A Lovász matrix for six Pauli strings on two qubits

Each site has a spin ½ with Pauli matrices X, Y, Z, and a string is a product of these. Enclose the lowest eigenvalue E₀ of
  (a) H = 4Y₁ − 3Z₁X₂ + 2Y₁X₂ − 4X₁Z₂ + 4Y₁Z₂ + Z₁Y₂
  (b) H = −3Y₁ − 4Z₁X₂ − 2Y₁X₂ − 4X₁Z₂ + 2Y₁Z₂ − 2Z₁Y₂

Bounds are rounded outwards (lower ones down, upper ones up). Percentages come from the rounded numbers as printed.

(a) These terms anticommute:
  Y₁ with Z₁X₂, X₁Z₂, Z₁Y₂
  Z₁X₂ with Y₁X₂, Z₁Y₂
  Y₁X₂ with Y₁Z₂
  X₁Z₂ with Y₁Z₂
On any set of mutually anticommuting strings P, Σ⟨P⟩² ≤ 1, because the operator Σ⟨P⟩P has the mean Σ⟨P⟩² and squares to that same number. These inequalities can be added with weights. The weighted sets
  1 × {Z₁X₂, Y₁X₂}
  4 × {Y₁, X₁Z₂}
  5 × {Y₁X₂, Y₁Z₂}
  8 × {X₁Z₂, Y₁Z₂}
  9 × {Y₁, Z₁X₂, Z₁Y₂}
add up to 13⟨Y₁⟩² + 10⟨Z₁X₂⟩² + 6⟨Y₁X₂⟩² + 12⟨X₁Z₂⟩² + 13⟨Y₁Z₂⟩² + 9⟨Z₁Y₂⟩² ≤ 27. By Cauchy–Schwarz, with each squared coupling divided by its coefficient in that sum,
  ⟨H⟩² ≤ 27·(16/13 + 9/10 + 4/6 + 16/12 + 16/13 + 1/9) = 19209/130,
so E₀ ≥ −12.1558.

The strings Y₁, X₁Z₂, Y₁Z₂, Y₁X₂, Z₁X₂ form an odd cycle in which only neighbours anticommute, so such sets need not be optimal. Write H = Σ hₖPₖ, in the order of H's terms. For a real symmetric N ⪰ 0, the operator Σ NₖₗPₖPₗ is a sum of squares, and the entries of anticommuting pairs drop out of it. With Nₖₗ = −2hₖhₗ for commuting pairs, take N =
  [32, −18, −16, 4, −32, 8]
  [−18, 26, −4, −24, 24, −8]
  [−16, −4, 22, 16, 10, −4]
  [4, −24, 16, 33, −12, 8]
  [−32, 24, 10, −12, 35, −8]
  [8, −8, −4, 8, −8, 8]
It is positive semidefinite, since
  xᵀNx = 2(2x₁ − 2x₂ − x₃ + 2x₄ − 2x₅ + 2x₆)² + (2/9)(−5x₁ + 9x₂ − 4x₃ − 8x₄ + 8x₅)² + (1/333)(−74x₁ + 74x₃ + 58x₄ + 59x₅)² + 2(x₁ − x₅)² + (1/111)(−x₄ + 6x₅)² + (2/3)x₄².
All cross terms cancel in 2H² + Σ NₖₗPₖPₗ = 2·62 + 156. So H² ≤ 140 and E₀ ≥ −2√35 ≥ −11.8322.

For an upper bound, take the state (unnormalized, with Z = 1 on ↑):
  7|↑↑⟩ + 4|↑↓⟩ + (3 − 6i)|↓↑⟩ + (−2 + i)|↓↓⟩ on sites 1 and 2, with ⟨Y₁⟩ = −76/115, ⟨X₁Z₂⟩ = 58/115, ⟨Y₁X₂⟩ = −34/115, ⟨Y₁Z₂⟩ = −4/5, ⟨Z₁X₂⟩ = 16/23, ⟨Z₁Y₂⟩ = 18/115
This gives ⟨H⟩ = 4·(−76/115) − 3·(16/23) + 2·(−34/115) − 4·(58/115) + 4·(−4/5) + 18/115 = −1194/115 ≤ −10.3826.

Hence −11.8322 ≤ E₀ ≤ −10.3826, a gap of 14% of the trial energy's depth below the spectrum's mean (at 0). Numerically (uncertified) E₀ ≈ −10.4179, so the lower bound has 98% of the slack.

(b) The weighted sets
  2 × {Z₁X₂, Y₁X₂}
  1 × {Y₁, X₁Z₂}
  3 × {X₁Z₂, Y₁Z₂}
  3 × {Y₁, Z₁X₂, Z₁Y₂}
add up to 4⟨Y₁⟩² + 5⟨Z₁X₂⟩² + 2⟨Y₁X₂⟩² + 4⟨X₁Z₂⟩² + 3⟨Y₁Z₂⟩² + 3⟨Z₁Y₂⟩² ≤ 9. By Cauchy–Schwarz,
  ⟨H⟩² ≤ 9·(9/4 + 16/5 + 4/2 + 16/4 + 4/3 + 4/3) = 2541/20,
so E₀ ≥ −11.2717.

With Nₖₗ = −3hₖhₗ for commuting pairs, take N =
  [22, 13, −18, −6, 18, 14]
  [13, 40, 12, −48, 24, 20]
  [−18, 12, 37, −24, −3, −12]
  [−6, −48, −24, 65, −22, −24]
  [18, 24, −3, −22, 22, 12]
  [14, 20, −12, −24, 12, 27]
It is positive semidefinite, since
  xᵀNx = (1/22)(22x₁ + 13x₂ − 18x₃ − 6x₄ + 18x₅ + 14x₆)² + (1/880)(147x₂ + 129x₃ − 188x₄ + 80x₅ + 6x₆)² + (1/5520)(207x₂ + 29x₃ − 348x₄ + 286x₆)² + (1/667)(11x₃ + 29x₄ − 20x₆)² + (1/19923)(−226x₃ + 229x₆)² + (213/458)x₃².
All cross terms cancel in 3H² + Σ NₖₗPₖPₗ = 3·53 + 213. So H² ≤ 124 and E₀ ≥ −2√31 ≥ −11.1356.

For an upper bound, take the state:
  (3 − i)|↑↑⟩ + 4|↑↓⟩ + (2 − i)|↓↑⟩ + (−3 + 3i)|↓↓⟩ on sites 1 and 2, with ⟨Y₁⟩ = 22/49, ⟨X₁Z₂⟩ = 38/49, ⟨Y₁X₂⟩ = 4/49, ⟨Y₁Z₂⟩ = −26/49, ⟨Z₁X₂⟩ = 6/7, ⟨Z₁Y₂⟩ = 2/49
This gives ⟨H⟩ = −3·(22/49) − 4·(6/7) − 2·(4/49) − 4·(38/49) + 2·(−26/49) − 2·(2/49) = −450/49 ≤ −9.1836.

Hence −11.1356 ≤ E₀ ≤ −9.1836, a gap of 21% of the trial energy's depth below the spectrum's mean (at 0). Numerically E₀ ≈ −9.2225, so the lower bound has 98% of the slack.